Bounding an observable with 2-RDM conditions: one C–N π bond and one lone pair of the anion [N-]=C=S

The anion CNS⁻ (SMILES [N-]=C=S). Bond lengths in Å: N–C 1.16. We keep 4 electrons in 6 localized RHF/cc-pVDZ orbitals, and freeze the other 26. Filled in the mean field: 1 = sp(N), 2 = π(N–C). Empty: 3 = π*(N–C), 4 = outer σ(N–C), 5 = outer p(N), 6 = outer d(N) + hybrid(C). Outer orbitals lie beyond the valence shells.

H = Σ h_pq E_pq + ½ Σ (pq|rs)(E_pq E_rs − δ_qr E_ps), where E_pq = a_p†a_q + b_p†b_q, and a and b annihilate up and down electrons. Our bounds are for this finite model, defined by these rounded integrals, with h_pq = h_qp, (pq|rs) = (qp|rs) = (rs|pq) and all others zero. Repulsion integrals under 10 were replaced by their mean field. All energies are in millihartree.
h11 = −2079, h22 = −1718, h33 = −1202, h44 = −744, h55 = −635, h66 = −160, h14 = 376, h16 = 18, h23 = −320, h25 = 282, h35 = 181, h46 = −83
(11|11) = 748, (11|22) = 487, (11|33) = 461, (11|44) = 627, (11|55) = 511, (11|66) = 556, (22|22) = 531, (22|33) = 506, (22|44) = 425, (22|55) = 465, (22|66) = 526, (33|33) = 525, (33|44) = 401, (33|55) = 432, (33|66) = 480, (44|44) = 562, (44|55) = 462, (44|66) = 472, (55|55) = 480, (55|66) = 480, (66|66) = 575
(12|12) = 43, (13|13) = 49, (14|14) = 139, (15|15) = 24, (16|16) = 49, (23|23) = 140, (24|24) = 15, (25|25) = 72, (26|26) = 82, (34|34) = 17, (35|35) = 72, (36|36) = 35, (45|45) = 60, (46|46) = 11, (56|56) = 18
(11|14) = −188, (11|16) = −46, (11|23) = 159, (11|25) = −96, (11|35) = −111, (22|14) = −94, (22|16) = 34, (22|23) = 45, (22|25) = −89, (22|35) = −60, (33|14) = −95, (33|16) = 25, (33|25) = −101, (33|35) = −41, (44|14) = −141, (44|16) = −34, (44|23) = 128, (44|25) = −73, (44|35) = −89, (55|14) = −99, (55|16) = 20, (55|23) = 103, (55|25) = −72, (55|35) = −81, (66|14) = −103, (66|16) = 25, (66|23) = 94, (66|25) = −76, (66|35) = −72
(12|13) = 43, (12|26) = 40, (12|34) = −16, (12|36) = 30, (12|45) = 43, (13|15) = −11, (13|24) = −12, (13|26) = 46, (13|34) = −17, (13|36) = 26, (13|45) = 46, (14|16) = 11, (14|23) = −66, (14|25) = 66, (14|35) = 71, (15|24) = 18, (15|34) = 18, (15|56) = 13, (23|25) = −30, (23|35) = −81, (24|34) = 14, (24|56) = 11, (25|35) = 50, (25|46) = 10, (26|36) = 32, (26|45) = 47, (26|56) = 13, (34|36) = −11, (34|45) = −11, (36|45) = 25

We want two-sided bounds on A = E31², twice the amplitude for moving a pair from sp(N) to π*(N–C), in the lowest singlet. Which conditions matter for it? The variational 2-RDM (two-electron reduced density matrix) lower bound, or bootstrap, is a semidefinite program. Its unknowns are the one- and two-body moments (expectation values), and it minimizes ⟨H⟩ under conditions that the true state meets. The moments that it finds, the minimizer, need not be those of any state. They can be taken real, and averaged over spin rotations and the changes of orbitals' signs that leave H unchanged. We start with the sum rules ⟨N⟩ = 4, ⟨E_pq N⟩ = 4⟨E_pq⟩ and ⟨S²⟩ = 0, and with ⟨O†O⟩ ≥ 0 for every O that removes two electrons (the P condition), adds two (Q) or moves one (G). To bound A, we minimize ⟨A⟩ or ⟨−A⟩ instead, with the ceiling ⟨H⟩ ≤ −4502.94, which is just above the energy of the trial state. At each step we try further conditions, going on to larger ones, up to a limit, if none gains much. We shortlist them by their results, and from that list keep the cheapest that narrows the range at least two thirds as much as the best. Tables also give the gain in the energy bound.

For orbital 1, say, α1 = a1†a1, β1 = b1†b1, α1′ = 1 − α1, n1 = E11, m1 = 2 − n1, S1 is its spin, and s1 and d1 project on single and double occupation. A configuration lists the number of electrons in each orbital. We compare with a trial state, here the lowest singlet eigenvector, at −4502.951. Its main configurations, with their weights rounded down, are 220000 96.7%, 202000 1.9%, 020200 0.31%, 111100 0.28%, 110110 0.19%, 111001 0.15%. Numbers are computed in floating point unless they are called proved. Proved bounds are rounded outwards. Unproved energies and gains can be off by 1 in their last digit, as we round them so that they add up. Working uses the printed numbers, an expectation value given without working uses the unrounded moments, and a 0 may be a small number rounded.

The trial state has ⟨A⟩ = −0.0563. Adding λA to H, made Hermitian, would change its energy by λ⟨A⟩ − ½χλ² to second order, with χ = 1.35 per hartree. So actual states with a small extra energy g can shift ⟨A⟩ by about √(2χg). P, Q and G bound the energy by −4504.767, which is g = 1.827 below the ceiling, and that suggests a range of ±0.0702. Diagonalizing H + λA for all λ shows that actual singlet states within that g shift it by −0.0700 and +0.0702 at most.

Step 1. The range is −0.1313 to 0.0293, a width of 0.1606. We always look at the end that is further from the trial state's value. Here that is the upper end, the minimizer of ⟨−A⟩. We show a few of the moments, rounded, in units of 10⁻⁵. We mostly pick ones that differ a lot from the trial state's, or that A or a test below depends on.
moment | meaning | trial state | minimizer
d5 | outer p(N) doubly occupied | 66 | 144
d6 | orbital 6 doubly occupied | 61 | 118
m1m2 | holes in sp(N) times holes in π(N–C) | 716 | 1343
m1n6 | holes in sp(N) times electrons in orbital 6 | 241 | 536
S2·S6 | spin correlation of π(N–C) and orbital 6 | −117 | −138
E31² | a pair from sp(N) to π*(N–C) | −5634 | 2928
E41² | a pair from sp(N) to outer σ(N–C) | −11292 | −12386
Against the trial state, the minimizer changes the terms of H that move no electrons by +2.51. Among the others, it saves most on moving a pair from sp(N) to outer σ(N–C) (−1.52), then a pair from π(N–C) to outer p(N) (−1.05), then a pair from π(N–C) to orbital 6 (−0.89).
With K = n3 + n4 + n5 + n6 electrons excited, ⟨K(K − 1)⟩/⟨K⟩ would be 1 for double excitations alone. It is 1.01 in the trial state and 1.23 in the minimizer, whose excitations come in larger bunches.

To find the numbered tests, we scan thousands of simple inequalities at the minimizer, and pick a few that it breaks, favouring short ones with a large estimated gain. For contrast, we sometimes add one that it meets.

(1) The spin of orbital 6 can't pair fully with π(N–C) and π*(N–C) at once. They have spin j ≤ 1, and its product with a spin ½ is at least −(j + 1)/2. So S6·(S2 + S3) ≥ −s6.
⟨s6 + S2·S6 + S3·S6⟩ = 101 + (−138) + 3 = −34, which is impossible. The trial state gives 31.

(2) Let T = S2 + S5 + S6, the spin of π(N–C), outer p(N) and orbital 6, and X = s2 − s5 − s6. If just 2 is singly occupied, X = 1 and a spin is left over, so T² ≥ ¾. Otherwise X ≤ 0. So T² ≥ ¾X.
⟨T² − ¾X⟩ = ⟨(3/2) s5 + (3/2) s6 + 2 S2·S5 + 2 S2·S6 + 2 S5·S6⟩ = (3/2)(195) + (3/2)(101) + 2(−130) + 2(−138) + 2(11) = −70, which is impossible. The trial state gives 113.

(3) X = α2′ + β6 − α6 takes integer values, so X(X − 1) ≥ 0.
⟨½X(X − 1)⟩ = ⟨α6 − α2′α6 + α2′β6 − α6β6⟩ = 169 − 166 + 73 − 118 = −42, which is impossible. The trial state gives 4.4.

Erdahl's T1 condition is ⟨O†O + OO†⟩ ≥ 0 for any sum O of products of three annihilators. The three-body terms cancel. T2 is like T1, but for products of a creator followed by two annihilators. Braces limit O to some orbitals. Three sets in braces give the orbitals for each of O's three factors. We can ask that a few orbitals have a positive reduced density matrix, with only the electron numbers and spins that the other orbitals can complete. Its higher moments are new unknowns, shared with any other condition on those orbitals. A triangle inequality says that the probabilities of an occupation pattern on three spin orbitals and of its opposite have a nonnegative sum. The Brillouin conditions are ⟨[H, E_pq]⟩ = 0, which holds in any eigenstate.
A condition's cost is its number of Lagrange multipliers: one for an equation or inequality, and r(r + 1)/2 for each spin block with r rows, which makes 2034 for P, Q and G.
To search for good orbitals for a type of condition, we estimate the gains of many choices for the end that we look at, solve with up to three of the most promising, and list the best for that end. Other candidates may just take the orbitals of a numbered test. In all we solve with 17 conditions, and list 10.
condition | cost | energy gain | least ⟨A⟩ | greatest ⟨A⟩ | width
(2) alone | 1 | 0.000 | −0.1313 | 0.0290 | 0.1603
T2 on {6}†{2}{6} | 4 | 0.199 | −0.1304 | 0.0192 | 0.1496
density matrix of {2,6} | 15 | 0.199 | −0.1304 | 0.0192 | 0.1496
Brillouin conditions | 15 | 0.000 | −0.1312 | 0.0291 | 0.1603
T1 on {2,3,5} | 37 | 0.002 | −0.1313 | 0.0282 | 0.1595
T2 on {2,6} | 39 | 0.199 | −0.1304 | 0.0192 | 0.1496
(2) for every choice of orbitals | 60 | 0.000 | −0.1313 | 0.0290 | 0.1603
T1 on {3}{2,5,6}{2,3,5,6} | 84 | 0.000 | −0.1313 | 0.0244 | 0.1557
density matrix of {2,3,6} | 91 | 0.218 | −0.1296 | 0.0180 | 0.1476
all triangle inequalities | 440 | 0.199 | −0.1304 | 0.0192 | 0.1496
The Brillouin conditions close 0% of the energy gap, and under 1% of the range. We keep T2 on {6}†{2}{6}.

Step 2. We look at the upper end, the minimizer of ⟨−A⟩.
moment | meaning | trial state | minimizer
d5 | outer p(N) doubly occupied | 66 | 141
m1m2 | holes in sp(N) times holes in π(N–C) | 716 | 1324
n4n6 | electrons in outer σ(N–C) times electrons in orbital 6 | 6 | 208
E31² | a pair from sp(N) to π*(N–C) | −5634 | 1924
E41² | a pair from sp(N) to outer σ(N–C) | −11292 | −12375
⟨K(K − 1)⟩/⟨K⟩ is 1.22, against 1.01 in the trial state.

(4) X = α2′ + β2′ + α4 − α1′ − β3 − β5 takes integer values, so X(X − 1) ≥ 0.
⟨½X(X − 1)⟩ = ⟨α1′ + β3 + β5 − α1′α2′ − α1′β2′ + α1′β3 − α1′α4 + α1′β5 + α2′β2′ − α2′β3 − β2′β3 + α2′α4 + β2′α4 − α2′β5 − β2′β5 − β3α4 + β3β5 − α4β5⟩ = 778 + 2270 + 235 − 269 − 393 + 167 − 629 + 139 + 2224 − 2163 − 2251 + 152 + 233 − 147 − 233 − 140 + 56 − 75 = −46, which is impossible. The trial state gives 361.

(5) W = 3 S2·S5 − 5 S1·S5 vanishes unless outer p(N) has an unpaired electron. If only orbital 2 has one too, W ≥ −9/4, and if only 1 has, W ≥ −5/4. If both have, W is −½ in the quartet and −3 or 4 in the doublets. So W ≥ −3 s5.
⟨3 s5 + 3 S2·S5 − 5 S1·S5⟩ = 3(189) + 3(−129) − 5(64) = −140, which is impossible. The trial state gives 125.

T2′ extends T2 by letting each of its two squares add its own single annihilators, on any of the same orbitals, to O. Doublet or quartet limits O to that spin. The stability condition is ⟨[O†, [H, O]]⟩ ≥ 0 for every combination O of the E_pq, which keeps N and S and so can't lower the energy.
We solve with 26 conditions, and list 10. From a long list like this one we also drop some at random, but never the best of all for that end.
condition | cost | energy gain | least ⟨A⟩ | greatest ⟨A⟩ | width
(4) alone | 1 | 0.000 | −0.1304 | 0.0189 | 0.1493
Brillouin conditions | 15 | 0.002 | −0.1303 | 0.0191 | 0.1494
T2′ on {1,5} | 81 | 0.000 | −0.1304 | 0.0192 | 0.1496
density matrix of {2,4,6} | 91 | 0.045 | −0.1301 | 0.0142 | 0.1443
(5) for every choice of orbitals | 120 | 0.001 | −0.1303 | 0.0188 | 0.1491
density matrices of {1,2,3}, {2,3,5} and {2,4,6} | 273 | 0.220 | −0.1198 | 0.0102 | 0.1300
quartet T2 on {1,2,3,5}†{1,3,4}{2,3,4} | 300 | 0.278 | −0.1201 | 0.0126 | 0.1327
stability condition | 666 | 0.000 | −0.1304 | 0.0192 | 0.1496
quartet T2 on {1,2,3,6}†{1,3,4,6}{2,3,4,6} | 820 | 0.578 | −0.1141 | 0.0025 | 0.1166
T2′ on {2,3,4,6}†{1,6}{2,4} | 1039 | 0.032 | −0.1302 | 0.0127 | 0.1429
We keep quartet T2 on {1,2,3,6}†{1,3,4,6}{2,3,4,6}.

Step 3. We look at the upper end, the minimizer of ⟨−A⟩.
moment | meaning | trial state | minimizer
d4 | outer σ(N–C) doubly occupied | 327 | 377
m1m2 | holes in sp(N) times holes in π(N–C) | 716 | 1039
n5n6 | electrons in outer p(N) times electrons in orbital 6 | 1 | 117
E31² | a pair from sp(N) to π*(N–C) | −5634 | 250
E41² | a pair from sp(N) to outer σ(N–C) | −11292 | −12135

(6) An orbital that is empty or doubly occupied acts as a spin ½ (Anderson's pseudospin), which adding a pair flips. W = ¼[(n5 − 1)(n6 − 1) + (E56² + E65²)] is a product of the pseudospins of outer p(N) and orbital 6. It is ¼ or −¾ if neither is singly occupied, and otherwise 0. So W ≤ ¼(1 − s5).
⟨¼(1 − s5) − W⟩ = ⟨¼ n6 + ½ d5 − ¼ n5n6 − ½ E65²⟩ = ¼(307) + ½(109) − ¼(117) − ½(168) = 18, so it holds. The trial state gives 43.

(7) W = 3 S1·S4 − 5 S2·S4 vanishes unless outer σ(N–C) has an unpaired electron. If only orbital 1 has one too, W ≥ −9/4, and if only 2 has, W ≥ −5/4. If both have, W is −½ in the quartet and −3 or 4 in the doublets. So W ≥ −3 s4.
⟨3 s4 + 3 S1·S4 − 5 S2·S4⟩ = 3(468) + 3(−306) − 5(128) = −154, which is impossible. The trial state gives 29.6.

(8) This tests the amplitude for moving a pair from outer p(N) to orbital 6 with the T2 operators u = b6†a2a5, v = b5†a2a6 and w = b4†a1a6, writing (u,v) for ⟨u†v + vu†⟩.
(u,u) = ⟨α2α5β6′ + α2′α5′β6⟩ = ⟨α5 − α2′α5 + α2′β6 − α5β6⟩ = 229 − 224 + 66 − 28 = 43
(v,v) = ⟨α2β5′α6 + α2′β5α6′⟩ = ⟨α6 + α2′β5 − α2′α6 − β5α6⟩ = 153 + 136 − 144 − 28 = 117
(w,w) = ⟨α1β4′α6 + α1′β4α6′⟩ = ⟨α6 + α1′β4 − α1′α6 − β4α6⟩ = 153 + 404 − 100 − 14 = 443
(u,v) = ⟨−a6†b6†b5a5⟩ = −84
(u,w) = 0
(v,w) = ⟨−a1†b5†b4a2⟩ = 78
For O = 7u + 5v − w, (O,O) = 49(43) + 25(117) + 443 + 70(−84) − 14(0) − 10(78) = −1185, which is impossible. The trial state gives 945.

We solve with 27 conditions, and list 10.
condition | cost | energy gain | least ⟨A⟩ | greatest ⟨A⟩ | width
(7) alone | 1 | 0.000 | −0.1141 | 0.0017 | 0.1158
(8) alone | 1 | 0.000 | −0.1141 | 0.0018 | 0.1159
Brillouin conditions | 15 | 0.001 | −0.1140 | 0.0024 | 0.1164
density matrix of {1,2,4} | 91 | 0.017 | −0.1132 | −0.0005 | 0.1127
T1 on {2,3,5,6} | 220 | 0.002 | −0.1134 | 0.0019 | 0.1153
density matrices of {1,2,4}, {2,4,5}, {2,4,6} and {2,5,6} | 364 | 0.081 | −0.1123 | −0.0036 | 0.1087
T2 on {4,5,6}†{1,2}{5,6} | 378 | 0.000 | −0.1141 | 0.0016 | 0.1157
T2 on {4,5,6}†{1,2}{3,4,5,6} | 1476 | 0.016 | −0.1139 | −0.0027 | 0.1112
quartet T2 on {1,2,3,4,5,6}†{1,3,4,5}{2,3,4,5} | 1830 | 0.423 | −0.0991 | −0.0140 | 0.0851
all of T1 | 2695 | 0.291 | −0.1030 | −0.0100 | 0.0930
We keep quartet T2 on {1,2,3,4,5,6}†{1,3,4,5}{2,3,4,5}.

Step 4. We look at the lower end, the minimizer of ⟨A⟩. The unit is now 10⁻⁴.
moment | meaning | trial state | minimizer
m1 | holes in sp(N) | 154 | 193
n3 | electrons in π*(N–C) | 459 | 493
m1n3 | holes in sp(N) times electrons in π*(N–C) | 85 | 160
E31² | a pair from sp(N) to π*(N–C) | −563 | −991
E31E42 | electrons from sp(N) to π*(N–C) and from π(N–C) to outer σ(N–C) | −221 | −202

We solve with 10 conditions, and list 7.
condition | cost | energy gain | least ⟨A⟩ | greatest ⟨A⟩ | width
Brillouin conditions | 15 | 0.003 | −0.0990 | −0.0141 | 0.0849
all triangle inequalities | 440 | 0.000 | −0.0991 | −0.0140 | 0.0851
density matrix of {1,2,3,6} | 507 | 0.149 | −0.0939 | −0.0203 | 0.0736
T1 on {1,2,3,5,6} | 875 | 0.005 | −0.0988 | −0.0142 | 0.0846
T2′ on {1,2,3,4,5,6}†{1,2}{1,2,3} | 2001 | 0.207 | −0.0922 | −0.0238 | 0.0684
all of T1 | 2695 | 0.105 | −0.0940 | −0.0187 | 0.0753
quartet T2 | 4095 | 0.315 | −0.0854 | −0.0278 | 0.0576
We keep quartet T2.

Step 5. We look at the lower end, the minimizer of ⟨A⟩.
moment | meaning | trial state | minimizer
m1 | holes in sp(N) | 154 | 179
n3 | electrons in π*(N–C) | 459 | 481
m1n3 | holes in sp(N) times electrons in π*(N–C) | 85 | 130
E31² | a pair from sp(N) to π*(N–C) | −563 | −854
E41E32 | electrons from sp(N) to outer σ(N–C) and from π(N–C) to π*(N–C) | 1016 | 1044

We solve with 12 conditions, and list 8.
condition | cost | energy gain | least ⟨A⟩ | greatest ⟨A⟩ | width
Brillouin conditions | 15 | 0.000 | −0.0853 | −0.0279 | 0.0574
density matrices of {1,2,3}, {1,2,4}, {1,2,5} and {1,2,6} | 364 | 0.000 | −0.0853 | −0.0278 | 0.0575
T2′ on {1,2,3} | 606 | 0.000 | −0.0854 | −0.0278 | 0.0576
stability condition | 666 | 0.000 | −0.0854 | −0.0278 | 0.0576
density matrices of {1,2,3,4} and {1,2,3,5} | 1014 | 0.063 | −0.0822 | −0.0302 | 0.0520
doublet T1 | 2485 | 0.018 | −0.0844 | −0.0286 | 0.0558
all of T1 | 2695 | 0.018 | −0.0844 | −0.0286 | 0.0558
T2′ on {1,2,3,4} | 2928 | 0.000 | −0.0854 | −0.0278 | 0.0576
We keep the density matrices of {1,2,3,4} and {1,2,3,5}.

For comparison, we add whole conditions to P, Q and G in place of ours.
condition | cost | energy gap | width | width with the Brillouin conditions too
all of T1 | 2695 | 1.171 | 0.1150 | 0.1148
all of T2′ | 30201 | 0.026 | 0.0199 | 0.0199

For the conditions that we kept, the Lagrange multipliers write A and −A as constants plus terms with nonnegative expectation values (sum-of-squares certificates, too long to print). Rounding them and the trial state, checking in exact arithmetic and rounding the result outwards proves −0.0822 ≤ ⟨A⟩ ≤ −0.0302.